How low can the lattice energy of rigid-ion CsVN₂ be, over all crystal structures?

Ions are modelled as classical hard spheres with central point charges: Cs⁺ of radius 1.7 Å, V⁵⁺ of radius 0.45 Å and N³⁻ of radius 1.45 Å. Two ions that don't overlap have the energy Z_i Z_j/r, with r in Å, so the unit is e²/(4πε₀ Å), about 14.4 eV. The radii only define a model, which needn't reproduce a real compound. Bound E₀, the infimum of the Ewald energy per formula unit over all periodic arrangements with the composition CsVN₂, at any density and with any cell.

Bounds are rounded outwards (lower ones down, upper ones up). Gaps come from the printed bounds.

Onsager spreads each charge over its ion's surface. By Newton's theorem no pair energy changes, and the total with the self-energies Z²/(2R) is a nonnegative field energy. So E₀ ≥ −(1/1.7 + 25/0.45 + 18/1.45)/2 ≈ −(0.5882 + 55.5556 + 12.4138)/2 ≥ −34.3. Shells of like sign may overlap, since that only lowers their repulsion. So the cations' shells can grow by δ if the anions' shrink by δ. The best δ solves 1/(1.7 + δ)² + 25/(0.45 + δ)² = 18/(1.45 − δ)², and δ = 0.58 gives E₀ ≥ −(1/2.28 + 25/1.03 + 18/0.87)/2 ≈ −(0.4386 + 24.2718 + 20.6897)/2 ≥ −22.71.

The contact distances are Cs–Cs 3.4, Cs–V 2.15, Cs–N 3.15, V–V 0.9, V–N 1.9, N–N 2.9, and the radius ratios are 1.17 and 0.31. Each structure type (or its antitype) below has its free parameters tuned within a range and is shrunk until ions touch. Only the nearest shells are listed.
type | N around Cs | N around V | touching, to 0.5% | volume (Å³) | E, at most
α-NaFeO₂ (c/a = 6.23) | 6 at 3.15, 2 at 4.60 | 6 at 2.24, 6 at 4.07 | Cs–Cs, Cs–N, N–N | 70.8 | −15.88
γ-LiFeO₂ (c/a = 1.8) | 4 at 3.15, 2 at 3.35 | 2 at 2.23, 4 at 3.15 | Cs–N | 107 | −13.49
chalcopyrite (c/a = 1.5) | 4 at 3.15, 4 at 4.43 | 4 at 2.47, 4 at 4.84 | Cs–N | 125 | −13.48
The first is R-3m (hexagonal axes) with a = 3.402 and c/a = 6.231, Cs at (0, 0, 0), V at (0, 0, 1/2), N at (0, 0, 0.217).
The α-NaFeO₂ type lies 6.83 above the better smearing bound. Overlapping shells account (from unrounded values) for 0.8% (Cs–Cs), and field energy for the rest.

More generally, replace each pair energy by a smooth h_ij(r) that is no larger beyond contact. If the matrix of Fourier transforms ĥ_ij(k) is positive semidefinite, the sum of h over all pairs and self-pairs is a sum of squares over k, so E₀ ≥ −[h_CsCs(0) + h_VV(0) + 2h_NN(0)]/2. A semidefinite program takes h_ij as a Gaussian-smoothed pair energy plus a polynomial in r² times a Gaussian, and interval arithmetic verifies it. Its dual is the relaxed optimum, a set of neighbour shells (uncertified, and counted only above 0.02 neighbours) that no crystal need have. Gaps are relative to the best lattice energy found.
method | N touching Cs | N touching V | h_CsCs(0), h_VV(0), h_NN(0) | lower bound | gap | seconds (per Gaussian width)
ionic radii | – | – | 0.588, 55.556, 6.207 | −34.3 | 116% | –
shifted radii | – | – | 0.439, 24.272, 10.345 | −22.71 | 43% | –
degree 3 | 0 | 6.96 | 0.477, 17.994, 10.336 | −19.58 | 23% | 0.6
degree 7 | 0.83 | 6.14 | 0.3814, 17.6082, 9.9753 | −18.98 | 20% | 0.8
degree 15 | 1.03 | 6.05 | 0.374, 17.628, 9.920 | −18.93 | 19% | 2.5
degree 23 | 1.02 | 6.05 | 0.374, 17.629, 9.918 | −18.92 | 19% | 3.1
So −18.92 ≤ E₀ ≤ −15.88.

nearest shells | relaxed optimum | α-NaFeO₂ type
Cs around Cs | 0.089 at 5.67, 19.5 at 8.08 | 6 at 3.40, 6 at 5.89
V around Cs | 1.48 at 4.42, 1.59 at 6.67 | 6 at 4.04, 6 at 5.28
N around Cs | 1.02 at 3.15, 1.9 at 4.96 | 6 at 3.15, 2 at 4.60
V around V | 11.1 at 3.20, 3.03 at 3.88 | 6 at 3.40, 6 at 5.89
N around V | 6.05 at 1.90, 17.8 at 3.65 | 6 at 2.24, 6 at 4.07
N around N | 12.8 at 2.90, 9.88 at 4.38 | 3 at 2.90, 6 at 3.40
Without the hard cores between like charges, the bound falls to −20.27, and the optimum has N–N pairs at 2.29.